Sharing the field among bonds: the XYZ model in a field on an open chain of three sites

Each site has a spin ½ with Pauli matrices X, Y, Z, and a string is a product of these. Enclose the lowest eigenvalue E₀ of
  (a) H = −9X₁X₂ − Y₁Y₂ − 9X₂X₃ − Y₂Y₃ − 3Z₁ − 6Z₂ − 3Z₃
  (b) H = −7X₁X₂ + Y₁Y₂ + 2Z₁Z₂ − 16X₂X₃ + 2Z₂Z₃ − 3Z₁ − 9Z₂ − 6Z₃
  (c) H = −2X₁X₂ + Y₁Y₂ + 2Z₁Z₂ − 2X₂X₃ + Y₂Y₃ + 2Z₂Z₃ − 2Z₁ − 4Z₂ − 2Z₃
  (d) H = −2X₁X₂ + Y₁Y₂ − Z₁Z₂ − 2X₂X₃ + Y₂Y₃ − Z₂Z₃ − Z₁ − 6Z₂ − Z₃

Bounds are rounded outwards (lower ones down, upper ones up). Percentages come from the rounded numbers as printed.

(a) Giving each term its own lowest eigenvalue, E₀ ≥ −32. On one bond, ZZ = q = ±1 is conserved, so YY = −qXX and the second Z is q times the first. That leaves two anticommuting strings, so xXX + yYY + zZZ with fields −b and −b′ has the lowest level qz − √((x − qy)² + (b + qb′)²), listed below for q = 1 and then −1. Each site's field may be divided among its bonds so as to raise the total. Split H into the left sides of
  −9X₁X₂ − Y₁Y₂ − 3Z₁ − 3Z₂ ≥ min(−√(8² + 6²), −√(10² + 0²)) = −10
  −9X₂X₃ − Y₂Y₃ − 3Z₂ − 3Z₃ ≥ −10
So E₀ ≥ −20.

Both values of q tie on every bond, as these fields are tuned to make a product state exact. With ⟨Z⟩ = 1/3 and ⟨X⟩ = 2√2/3 on every site, ⟨H⟩ = −18·(8/9) − 12·(1/3) = −20. The bounds meet, so E₀ = −20.

(b) Term by term, E₀ ≥ −46. Split H into the left sides of
  −7X₁X₂ + Y₁Y₂ + 2Z₁Z₂ − 3Z₁ − 3Z₂ ≥ min(2 − √(8² + 6²), −2 − √(6² + 0²)) = −8
  −16X₂X₃ + 2Z₂Z₃ − 6Z₂ − 6Z₃ ≥ min(2 − √(16² + 12²), −2 − √(16² + 0²)) = −18
So E₀ ≥ −26.

With ⟨Z⟩ = 1/3 and ⟨X⟩ = 2√2/3 on every site, ⟨H⟩ = −23·(8/9) + 4·(1/9) − 18·(1/3) = −26. The bounds meet, so E₀ = −26.

(c) Term by term, E₀ ≥ −18. Split H into the left sides of
  −2X₁X₂ + Y₁Y₂ + 2Z₁Z₂ − 2Z₁ − 2Z₂ ≥ min(2 − √(3² + 4²), −2 − √(1² + 0²)) = −3
  −2X₂X₃ + Y₂Y₃ + 2Z₂Z₃ − 2Z₂ − 2Z₃ ≥ −3
So E₀ ≥ −6.

With ⟨Z⟩ = 1/2 and ⟨X⟩ = √3/2 on every site, ⟨H⟩ = −4·(3/4) + 4·(1/4) − 8·(1/2) = −6. The bounds meet, so E₀ = −6.

(d) Term by term, E₀ ≥ −16. Split H into the left sides of
  −2X₁X₂ + Y₁Y₂ − Z₁Z₂ − Z₁ − 3Z₂ ≥ min(−1 − √(3² + 4²), 1 − √(1² + 2²)) = −6
  −2X₂X₃ + Y₂Y₃ − Z₂Z₃ − 3Z₂ − Z₃ ≥ −6
So E₀ ≥ −12.

For an upper bound, take the state (unnormalized, with Z = 1 on ↑):
  6|↑↑↑⟩ + |↑↓↓⟩ + |↓↓↑⟩ on sites 1, 2 and 3, with ⟨Z₁⟩ = ⟨Z₃⟩ = ⟨Z₁Z₂⟩ = ⟨Z₂Z₃⟩ = 18/19, ⟨Z₂⟩ = 17/19, ⟨X₁X₂⟩ = ⟨X₂X₃⟩ = 6/19, ⟨Y₁Y₂⟩ = ⟨Y₂Y₃⟩ = −6/19
This gives ⟨H⟩ = −2·(6/19) − 6/19 − 18/19 − 2·(6/19) − 6/19 − 18/19 − 18/19 − 6·(17/19) − 18/19 = −210/19 ≤ −11.0526.

Hence −12 ≤ E₀ ≤ −11.0526, a gap of 8.6% of the trial energy's depth below the spectrum's mean (at 0). Numerically (uncertified) E₀ ≈ −11.0684, so the lower bound has 98% of the slack.